Critical couplings of the well r²e^(−r) + 4e^(−4r), from Birman–Schwinger traces

In the continuum in three dimensions, H = −∇² − g v(r) (ħ = 1, mass ½), with v(r) = r²e^(−r) + 4e^(−4r). Bound states with ℓ = 0 appear at couplings g₁ < g₂ < …. Bound the first two from the sums Tₙ = Σⱼ gⱼ⁻ⁿ, then repeat for v multiplied by e^(−r) and for v multiplied by r.

Bounds are rounded outwards (lower ones down, upper ones up). Percentages come from the printed numbers.

At zero energy the reduced radial function obeys f″ = −g v f. Starting from f(∞) = 1, it is regular when the Jost function D(g) = f(0) vanishes. In f = Σ(−g)ⁿfₙ, with f₀ = 1, each fₙ₊₁ is v fₙ integrated twice from infinity. With D = Σ(−g)ⁿdₙ:

v f₀ = r²e^(−r) + 4e^(−4r)
f₁ = (6 + 4r + r²)e^(−r) + e^(−4r)/4
d₁ = 6 + 1/4 = 25/4 = 6.25
v f₁ = (6r² + 4r³ + r⁴)e^(−2r) + (24 + 16r + 17r²/4)e^(−5r) + e^(−8r)
f₂ = (57/8 + 21r/2 + 27r²/4 + 2r³ + r⁴/4)e^(−2r) + (1571/1250 + 97r/125 + 17r²/100)e^(−5r) + e^(−8r)/64
d₂ = 57/8 + 1571/1250 + 1/64 = 335897/40000 = 8.397425
d₃ ≈ 4.939526, d₄ ≈ 1.637327, d₅ ≈ 0.3487440

Decimals are shown rounded, and later steps use unrounded values. D is the determinant Π(1 − g/gⱼ) of a positive kernel, so T₁ = d₁, T₂ = d₁T₁ − 2d₂, and so on by Newton's identities:

T₂ = 625/16 − 335897/20000 = 445353/20000 = 22.26765
T₃ = 445353/3200 − 335897/6400 + 115229261/7776000 = 197330549/1944000 ≈ 101.5075
T₄ ≈ 634.4218 − 186.9909 + 30.87204 − 6.549308 ≈ 471.7536
T₅ ≈ 2197.560

Positivity means Tₙ^(−1/n) < g₁ < Tₙ₋₁/Tₙ. By Bonferroni's inequalities, the first zero of D cut off at order n is a lower bound for odd n and an upper one for even n. A validated node count gives 0.21459369 < g₁ < 0.21459370, and brackets give each printed bound's relative error, from the middle of that interval.

n | Tₙ^(−1/n) | Tₙ₋₁/Tₙ | zero at order n
1 | 0.160 (25%) | none | 0.160 (25%)
2 | 0.2119 (1.3%) | 0.281 (31%) | 0.233 (8.6%)
3 | 0.21437 (0.10%) | 0.2194 (2.2%) | 0.21359 (0.47%)
4 | 0.214571 (0.011%) | 0.21518 (0.27%) | 0.214641 (0.022%)
5 | 0.2145911 (0.0012%) | 0.214672 (0.036%) | 0.2145921 (0.00074%)

Four traces also define a 2×2 Ritz problem, (T₁ − gT₂)(T₃ − gT₄) = (T₂ − gT₃)², or g² − 3.422250g + 0.6891656 = 0. Its roots G₁ ≈ 0.21487 and G₂ ≈ 3.2074 give g₁ ≤ 0.21487, 2.1 times closer than T₃/T₄, and g₂ ≤ 3.21. Taking G₂⁻⁴ ≈ 0.00945 out of T₄ raises that trace's bound from 0.2145710 to g₁ ≥ 0.2145721, which removes 4.8% of its error. Taking G₁⁻² ≈ 21.660 out of T₂ gives g₂ ≥ 1.28, which is 15% below the node count's g₂ ≈ 1.5083.

For v multiplied by e^(−r):
v f₀ = r²e^(−2r) + 4e^(−5r)
f₁ = (3/8 + r/2 + r²/4)e^(−2r) + 4e^(−5r)/25
d₁ = 3/8 + 4/25 = 107/200 = 0.535
v f₁ = (3r²/8 + r³/2 + r⁴/4)e^(−4r) + (3/2 + 2r + 29r²/25)e^(−7r) + 16e^(−10r)/25
f₂ = (57/2048 + 21r/256 + 27r²/256 + r³/16 + r⁴/64)e^(−4r) + (5423/120050 + 466r/8575 + 29r²/1225)e^(−7r) + 4e^(−10r)/625
d₂ = 57/2048 + 5423/120050 + 4/625 ≈ 0.07940488
d₃ ≈ 0.005355259, d₄ ≈ 0.0002047050
T₂ = 11449/40000 − 244033417/1536640000 ≈ 0.1274152
T₃ ≈ 0.0681671578 − 0.0424816086 + 0.0160657756 ≈ 0.04175132
T₄ ≈ 0.02233696 − 0.01011739 + 0.002865063 − 0.0008188198 ≈ 0.01426581
Then g² − 31.03604g + 81.90075 = 0, so 2.8935 ≤ g₁ ≤ 2.913 and, from T₂, 10.2 ≤ g₂ ≤ 28.2.

For v multiplied by r:
v f₀ = r³e^(−r) + 4r e^(−4r)
f₁ = (24 + 18r + 6r² + r³)e^(−r) + (1/8 + r/4)e^(−4r)
d₁ = 24 + 1/8 = 193/8 = 24.125
v f₁ = (24r³ + 18r⁴ + 6r⁵ + r⁶)e^(−2r) + (96r + 72r² + 193r³/8 + 17r⁴/4)e^(−5r) + (r/2 + r²)e^(−8r)
f₂ = (1683/16 + 171r + 1053r²/8 + 123r³/2 + 141r⁴/8 + 3r⁵ + r⁶/4)e^(−2r) + (7641/3125 + 87117r/12500 + 10707r²/2500 + 1237r³/1000 + 17r⁴/100)e^(−5r) + (7/2048 + r/64 + r²/64)e^(−8r)
d₂ = 1683/16 + 7641/3125 + 7/2048 = 688870643/6400000 ≈ 107.6360
d₃ ≈ 198.4178, d₄ ≈ 199.6083
T₂ = 37249/64 − 688870643/3200000 ≈ 366.7435
T₃ ≈ 8847.688 − 2596.719 + 595.2534 ≈ 6846.222
T₄ ≈ 165165.1 − 39474.82 + 4786.829 − 798.4331 ≈ 129678.7
Then g² − 0.8977236g + 0.04456609 = 0, so 0.0526968 ≤ g₁ ≤ 0.052743 and, from T₂, 0.371 ≤ g₂ ≤ 0.845.

In these two cases node counts give g₁ ≈ 2.8957 and 0.0526998, and g₂ ≈ 12.399 and 0.42496, so g₂/g₁ goes from 7.03 to 4.28 and 8.06. Bargmann's 1/T₁ now falls short of g₁ by 35% and 21%, and T₂^(−1/2) by 3.3% and 0.91%.